Electron capture from Li²⁺ (n = 3) into Na¹⁰⁺ (n = 9)

An electron in ℝ³ has H = −½Δ − 11/r_A − 3/r_B in atomic units, with A and B fixed R apart. In ξ = (r_A+r_B)/R and η = (r_B−r_A)/R, the level 10mπ of NaLi¹³⁺ has axial angular momentum m = 1, no node in ξ and 8 nodes in η, and 11nπ has one more in η (the names are those of the united atom). How close do their energies E come for 25 ≤ R ≤ 35?

Bounds are rounded outwards (lower ones down, upper ones up). Percentages and the tables' bounds on the gap come from the printed numbers.

A's n = 9 parabolic state with n₁ = 0, n₂ = 7 has E ≈ −121/162 − 3/R − 567/(22R²) − 214.9/R³, and B's n = 3 state with n₂ = 1 has E ≈ −1/2 − 11/R − 33/(2R²) + 11/R³. To order 1/R these uncertified curves meet at 8/(20/81) = 32.4, and with all their terms at 30.1. Their combinations have 7 + 1 = 8 or 9 nodes in η.

With E = −2p²/R², 2r_Ar_B(H−E) is the sum of X = −∂(ξ²−1)∂ + 1/(ξ²−1) + p²(ξ²−1) − 14Rξ on ξ > 1 and Y = −∂(1−η²)∂ + 1/(1−η²) + p²(1−η²) − 8Rη on |η| < 1. Both levels use X's lowest eigenvalue α, with Y's ninth or tenth β. Those never coincide, so 10mπ and 11nπ can't cross. As α + β grows with p and vanishes at a level, the level is above a trial energy exactly when α + β > 0 there. On Laguerre and Legendre series, X and Y are diagonal plus a sum of squares. Dropping the squares beyond a cut gives exact floors under α and β, and zeroing the coefficients beyond it gives ceilings.
At R = 29.82 and p = 19.88, 10mπ has α ≤ −359.477 and β ≤ 359.462, so α + β ≤ −0.015, and 11nπ has α ≥ −359.48 and β ≥ 359.49, so α + β ≥ 0.01. In Y, 395.2(1−η²) − 238.6η crests at η = −0.30 with the value 431.2, 71.7 above 10mπ's β ≈ 359.5, so the electron has to tunnel from B to A.

At 29.82, cuts at N Laguerre and L Legendre terms give:
N | L | 10mπ | 11nπ | apart by at least | time
2 | 24 | [−0.943, −0.888] | [−0.931, −0.877] | overlap | 20 ms
3 | 27 | [−0.8916, −0.8888] | [−0.8893, −0.8882] | overlap | 20 ms
3 | 30 | [−0.88925, −0.88893] | [−0.88907, −0.88880] | overlap | 30 ms
4 | 30 | [−0.888976, −0.888947] | [−0.888836, −0.888812] | 0.000111 | 30 ms
4 | 33 | [−0.888954, −0.888951] | [−0.888819, −0.888816] | 0.000132 | 30 ms
5 | 33 | [−0.888952, −0.888951] | [−0.888817, −0.888816] | 0.000134 | 30 ms

From 25 to 35 the two trade places. The last column has each one's probability (uncertified) of being on B's side of the crest in Y's potential.
R | 10mπ | 11nπ | gap ≤ | on B
25 | [−0.970, −0.969] | [−0.933, −0.932] | 0.038 | >0.99, 0.01
29.77 | [−0.88959, −0.88958] | [−0.88922, −0.88921] | 0.00038 | 0.96, 0.04
29.805 | [−0.88913, −0.88912] | [−0.88896, −0.88895] | 0.00018 | 0.80, 0.20
29.82 | [−0.8889515, −0.8889514] | [−0.8888168, −0.8888167] | 0.000135 | 0.49, 0.51
29.835 | [−0.88882, −0.88881] | [−0.88865, −0.88864] | 0.00018 | 0.18, 0.82
29.86 | [−0.88863, −0.88862] | [−0.88832, −0.88831] | 0.00032 | 0.05, 0.95
35 | [−0.861, −0.860] | [−0.829, −0.828] | 0.033 | <0.01, >0.99

A table says nothing between its rows, but the product RE falls as R grows, by the virial theorem. So on a stretch [x, y] the gap is at least (y × 11nπ's floor at y − x × 10mπ's ceiling at x)/y. For instance,
on [33.8, 35], (33.8×0.866 − 35×0.829)/35 ≥ 0.00730;
on [32.83, 33.8], (32.83×0.87 − 33.8×0.841)/33.8 ≥ 0.00403;
on [32.1, 32.83], (32.1×0.874 − 32.83×0.852)/32.83 ≥ 0.00256;
on [29.8215, 29.8237], (29.8215×0.888936 − 29.8237×0.888778)/29.8237 ≥ 9.24×10⁻⁵;
on [29.8193, 29.8215], (29.8193×0.888958 − 29.8215×0.888801)/29.8215 ≥ 9.14×10⁻⁵;
on [29.8171, 29.8193], (29.8171×0.888982 − 29.8193×0.888824)/29.8193 ≥ 9.24×10⁻⁵;
on [25.9, 26.85], (25.9×0.952 − 26.85×0.913)/26.85 ≥ 0.00531;
on [25, 25.9], (25×0.969 − 25.9×0.923)/25.9 ≥ 0.0123.
56 stretches prove a gap of at least 8.00×10⁻⁵, 93 stretches (3.9 s) prove 0.000125, and 175 stretches (6.3 s) prove 0.000133. So the least gap is in [0.000133, 0.000135], which fixes it to 1.5%; its top end is 0.027% of Li²⁺'s n = 3 binding energy.

The slopes of the two series differ by 8/R² − 18.5/R³ − 678/R⁴ = 0.00745 at R = 29.8. With that, Landau–Zener theory (no bound) gives even odds of capture in one passage at the radial speed π(0.000135)²/(2 ln 2 × 0.00745) = 5.5×10⁻⁶.